The spinless Salpeter equation for a particle of mass 1 in a sum of two powers

In the continuum in three dimensions (ħ = c = 1), H = √(p² + 1) + V(r), with V = r^(3/2) + √r. Bound the lowest level E for ℓ = 0, 1 and 2. Gaps are relative to the kinetic energy, without the rest mass.

Bounds are rounded outwards (lower ones down, upper ones up). Gaps and other percentages come from the printed numbers.

Two local substitutes for the root give lower bounds. One is Herbst's inequality, which in the sector ℓ is |p| ≥ C/r with C = 2Γ(ℓ/2 + 1)²/Γ(ℓ/2 + ½)². It's applied after √(p² + 1) ≥ s|p| + √(1 − s²) for any s in [0, 1]. The other uses that the square root is operator monotone: for any φ(r), 1 + p² ≥ M = 1 + φ′ + (2ℓ + 2)φ/r − φ², so H ≥ V + √M if M ≥ 0. From above, the root lies below each tangent (1 + p² + μ²)/(2μ), which gives a Schrödinger operator, and Ritz's method can take it exactly in momentum space. All bounds are proved in interval arithmetic. Brackets show the gap to the best bound on the other side.

For ℓ = 0, where the kinetic energy is about 1.00 (uncertified):
- With C = 2/π and s = 0.78, V + 0.78C/r ≥ 2.05, with its minimum at r ≈ 0.53, and the mass adds about 0.626, so E ≥ 2.67 (86%).
- φ = 4r e^(−r) gives M = 1 + 12e^(−r) − 4r e^(−r) − 16r²e^(−2r) and E ≥ 3.30 (23%), tightest at r ≈ 0.85.
- The best φ solves a Klein–Gordon problem: a validated node count shows 1 + p² ≥ max(3.458 − V, 0)², so E ≥ 3.458 (7.0%).
- The nonrelativistic tangent μ = 1 adds 1 to the level of p²/2 + V, at most 2.9909, so E ≤ 3.991 (53%).
- The tangent μ = 2 adds 1.25 to the level of p²/4 + V, at most 2.3778, so E ≤ 3.628 (17%).
- The radial function e^(−2r) has ⟨V⟩ = 225√π/256 ≈ 1.5578 and ⟨p²⟩ = 4, so Jensen's inequality would put its kinetic term below 2.2361. Its momentum density, ∝ p²/(p² + 4)⁴, gives about 2.0285, so E ≤ 3.587 (13%).
- Polynomials of 4, 6 and 8 terms times e^(−4r) give E ≤ 3.52806, 3.52801 and 3.52800 (1.6 s).
So 3.458 ≤ E ≤ 3.52800, a gap of 7.0%. The last Ritz step gained under 0.1% of that.

For ℓ = 1, where the kinetic energy is about 1.49 (uncertified):
- With C = π/2 and s = 0.89, V + 0.89C/r ≥ 3.35, with its minimum at r ≈ 0.85, and the mass adds about 0.456, so E ≥ 3.80 (47%).
- φ = 12/(5 + r) gives M = 1 + 48/(r(5 + r)) − 156/(5 + r)² and E ≥ 4.15 (24%), tightest at r ≈ 0.95.
- φ = 13.8/(5 + r) − 2.7e^(−2r) gives M = 1 + 55.2/(r(5 + r)) − 204.24/(5 + r)² − 10.8e^(−2r)/r + 5.4e^(−2r) + 74.52e^(−2r)/(5 + r) − 7.29e^(−4r) and E ≥ 4.31 (13%), tightest at r ≈ 0.98.
- The best φ gives E ≥ 4.457 (3.1%).
- The nonrelativistic tangent μ = 1 adds 1 to the level of p²/2 + V, at most 4.3243, so E ≤ 5.325 (58%).
- The tangent μ = 2.5 adds 1.45 to the level of p²/5 + V, at most 3.1510, so E ≤ 4.601 (9.7%).
- The radial function r e^(−2.5r) has ⟨V⟩ = 1323√5 √π/2560 ≈ 2.0482 and ⟨p²⟩ = 6.25, so Jensen's inequality would put its kinetic term below 2.6926. Its momentum density, ∝ p⁴/(p² + 6.25)⁶, gives about 2.5082, so E ≤ 4.557 (6.7%).
- Polynomials of 4, 6 and 8 terms times r e^(−4r) give E ≤ 4.50336, 4.50323 and 4.50323 (1.6 s).
So 4.457 ≤ E ≤ 4.50323, a gap of 3.1%. The last Ritz step gained under 0.1% of that.

For ℓ = 2, where the kinetic energy is about 1.91 (uncertified):
- With C = 8/π and s = 0.93, V + 0.93C/r ≥ 4.354, with its minimum at r ≈ 1.1, and the mass adds about 0.368, so E ≥ 4.72 (32%).
- φ = 5r/(1 + r²) gives M = 1 + 35/(1 + r²) − 35r²/(1 + r²)² and E ≥ 5.03 (16%), tightest at r ≈ 1.2.
- φ = r/(1 + r²) + 2.84r e^(−0.5r) gives M = 1 + 19.88e^(−0.5r) − 1.42r e^(−0.5r) + 7/(1 + r²) − 8.0656r²e^(−r) − 5.68r²e^(−0.5r)/(1 + r²) − 3r²/(1 + r²)² and E ≥ 5.19 (7.2%), tightest at r ≈ 1.1.
- The best φ gives E ≥ 5.295 (1.7%).
- The nonrelativistic tangent μ = 1 adds 1 to the level of p²/2 + V, at most 5.5390, so E ≤ 6.539 (65%).
- The tangent μ = 2.9 adds about 1.622414 to the level of p²/5.8 + V, at most 3.797587, so E ≤ 5.421 (6.6%).
- The radial function r² e^(−3r) has ⟨V⟩ = 9009√6 √π/16384 ≈ 2.3873 and ⟨p²⟩ = 9, so Jensen's inequality would put its kinetic term below 3.1623. Its momentum density, ∝ p⁶/(p² + 9)⁸, gives about 2.9892, so E ≤ 5.377 (4.3%).
- Polynomials of 4, 6 and 8 terms times r² e^(−5r) give E ≤ 5.32706, 5.32701 and 5.32698 (2.1 s).
So 5.295 ≤ E ≤ 5.32698, a gap of 1.7%. The last Ritz step gained under 0.1% of that.

The step from ℓ = 0 to ℓ = 1 is therefore between 0.92 and 1.05.